Sums of squares for a spin-½ chain with XX and XZ terms

Each site n ∈ ℤ has a spin ½, with Pauli matrices Xₙ, Yₙ, Zₙ, and

H = Σₙ [XₙXₙ₊₁ + XₙZₙ₊₁].

Bound the ground-state energy per site, e, by writing H as a constant plus squares.

Bounds are rounded outwards (lower ones down, upper ones up). Gaps come from the printed numbers.

Term by term, e ≥ −2. Anticommuting terms do better, with a term shared among its translates where that helps: (0.5X₁Z₂ + X₂X₃ + 0.5X₂Z₃)² = 1.5, so e ≥ −√1.5 ≥ −1.225.

A square A†A has a nonnegative mean, and a Pauli string's lies in [−1, 1]. Write ≃ for equality once summed over translates.
A = 5 + 2X₁Z₂ + 4X₂X₃ + 2X₂Z₃ has A†A = 49 + 20X₁Z₂ + 40X₂X₃ + 20X₂Z₃ ≃ 49 + 40X₁X₂ + 40X₁Z₂.
The summand of H is then ≃ 0.025 A†A − 1.225, so e ≥ −1.225. That does no better than the anticommuting sets.

Matrix-product states of bond dimension χ give e ≤ −1.21599 (χ = 2) and −1.216006 (χ = 4 to 32). The best product state found has −1.207107, which puts the correlation energy at about 0.008899. Gaps to −1.216006 below are fractions of that.

A semidefinite program finds the best squares built from all strings, of limited length, in a window of sites, with leftover terms of H bounded by their size:

most factors | most sites spanned | window | strings | e ≥ | gap | time
1 | 1 | 4 | 13 | −1.415 | 22× | 0.02 s
1 | 1 | 12 | 37 | −1.415 | 22× | 0.03 s
2 | 2 | 4 | 40 | −1.2248 | 99% | 0.02 s
2 | 2 | 10 | 112 | −1.2203 | 48% | 0.1 s
2 | 3 | 6 | 100 | −1.2194 | 38% | 0.1 s
3 | 3 | 4 | 112 | −1.2248 | 99% | 0.07 s
3 | 3 | 6 | 208 | −1.21677 | 8.6% | 0.6 s
2 | 3 | 10 | 184 | −1.2188 | 31% | 0.9 s
3 | 3 | 8 | 304 | −1.216097 | 1.0% | 4 s
3 | 4 | 6 | 397 | −1.21677 | 8.6% | 3 s

So −1.216097 ≤ e ≤ −1.216006. The lower bound comes from the row (3, 3, 8), by a separate certificate that is not printed.

uncertified mean | best row's optimum | trial state
XₙXₙ₊₁ | −0.834 | −0.835
XₙZₙ₊₁ | −0.382 | −0.381